Bounds on the addition energy of a Möbius ladder with 6 rungs in the Hubbard model

The 12 sites have one orbital each, and the 18 bonds are 1–2–…–12, 1–7, 1–12, 2–8, 3–9, 4–10, 5–11 and 6–12. The Hamiltonian is H = −t Σ hᵢⱼ + U Σ nᵢ↑nᵢ↓, where hᵢⱼ = Σσ (c†ᵢσ cⱼσ + h.c.) hops along a bond. Here t = −1 and U = 2, so energies are in units of |t|.

E(N) is the lowest energy of this finite lattice model with N electrons and any spin. We bound Δ = E(11) + E(9) − 2E(10).

Bounds are rounded outwards (lower ones down, upper ones up). Differences and percentages come from the printed numbers.

The one-electron levels are −2.732 (twice), −1 (three times), 0 (twice), 0.732 (twice), 2 (twice) and 3, so 10 free electrons close a shell below a gap of 1.000.

energy | N = 9 | N = 10 | N = 11 | second difference
free electrons | −15.928 | −16.928 | −16.928 | 1.000
least interaction energy | 0 | 0 | 0 | 0
best determinant found (upper bounds) | −12.628 | −12.761 | −11.949 | 0.945
Lanczos vector (upper bounds) | −13.166 | −13.396 | −12.619 | 1.007

The Lanczos vectors have spins 1/2, 0 and 1/2. To prove Δ > 0, lower bounds on E(9) and E(11) must add up to more than 2×(−13.396) = −26.792. For each N we minimize ⟨H⟩ over moments for which ⟨A†B⟩ is a positive semidefinite matrix and ⟨A†(Σnᵢ − N)⟩ = 0, averaging over the 24 permutations of the sites that preserve H, and verify the dual solution in interval arithmetic. For N = 9 and 11 every multiplet has a member with total Sᶻ = ½, so that is fixed too. Rung 0 draws A and B from 1, cᵢσ, nᵢ, nᵢ↑nᵢ↓, cᵢ↑cᵢ↓ and the spins Sᵢ, and each later rung adds a family, all together with adjoints, spin-rotated images and i ↔ j.

rung | added | most moments | seconds | E(9) ≥ | E(10) ≥ | E(11) ≥ | Δ ≥ | Δ ≤
0 | – | 63 | 0.2 | −15.929 | −16.929 | −16.929 | −6.066 | 8.073
1 | nᵢ↓cᵢ↑ on the 12 sites | 87 | 0.2 | −14.071 | −14.076 | −13.542 | −0.821 | 2.367
2 | Sᶻᵢcⱼ↑ + S⁻ᵢcⱼ↓ on the 18 bonds | 217 | 0.7 | −13.700 | −13.761 | −13.154 | −0.062 | 1.737
3 | Sᶻᵢcₖ↑ + S⁻ᵢcₖ↓ on the 24 pairs i, k two bonds apart | 543 | 5.1 | −13.593 | −13.640 | −13.009 | 0.190 | 1.495
4 | nᵢcⱼ↑ on the 18 bonds | 852 | 13 | −13.575 | −13.625 | −12.986 | 0.231 | 1.465
5 | c†ⱼ↓cᵢ↑cᵢ↓ on the 18 bonds | 1234 | 21 | −13.551 | −13.602 | −12.955 | 0.286 | 1.419
6 | c†c and cc on all 66 pairs (the D, Q and G conditions) | 1812 | 62 | −13.357 | −13.539 | −12.834 | 0.601 | 1.293

Rung 3 is the first to prove Δ > 0. By the last, 10 electrons are favoured over both 9 and 11 for every chemical potential between −13.396 + 13.357 = −0.039 and −12.834 + 13.396 = 0.562. The last brackets on the three energies are 0.191, 0.143 and 0.215 wide, which makes that on Δ 0.692 wide, or 69% of the trial states' |Δ|.

Rung 6 gives these bounds when it is told less about the sector.

rung 6 with | E(9) ≥ | E(10) ≥ | E(11) ≥ | Δ ≥ | Δ ≤
no condition on Sᶻ | −13.397 | −13.539 | −12.861 | 0.534 | 1.293
only ⟨Σnᵢ⟩ = N | −13.397 | −13.539 | −12.862 | 0.533 | 1.293

These are some of the last rung's uncertified moments, with the symmetry-averaged trial states' in brackets.

moment | N = 9 | N = 10 | N = 11
⟨n₁⟩ | 0.750 (0.750) | 0.833 (0.833) | 0.917 (0.917)
Σ⟨nᵢ↑nᵢ↓⟩ | 0.948 (1.114) | 1.322 (1.464) | 1.613 (1.807)

Around other electron numbers, rung 6 gives:

N | E(N) ≥ | E(N) ≤ | Δ ≥ | trial Δ | Δ ≤
6 | −11.960 | −11.903 | – | – | –
7 | −12.642 | −12.560 | 0.052 | 0.275 | 0.439
8 | −13.108 | −12.942 | −0.115 | 0.158 | 0.490
9 | −13.357 | −13.166 | −0.315 | −0.006 | 0.376
10 | −13.539 | −13.396 | 0.601 | 1.007 | 1.293
11 | −12.834 | −12.619 | −0.308 | 0.078 | 0.508
12 | −12.007 | −11.764 | −0.167 | 0.246 | 0.732
13 | −10.861 | −10.663 | −0.230 | 0.107 | 0.503
14 | −9.549 | −9.455 | – | – | –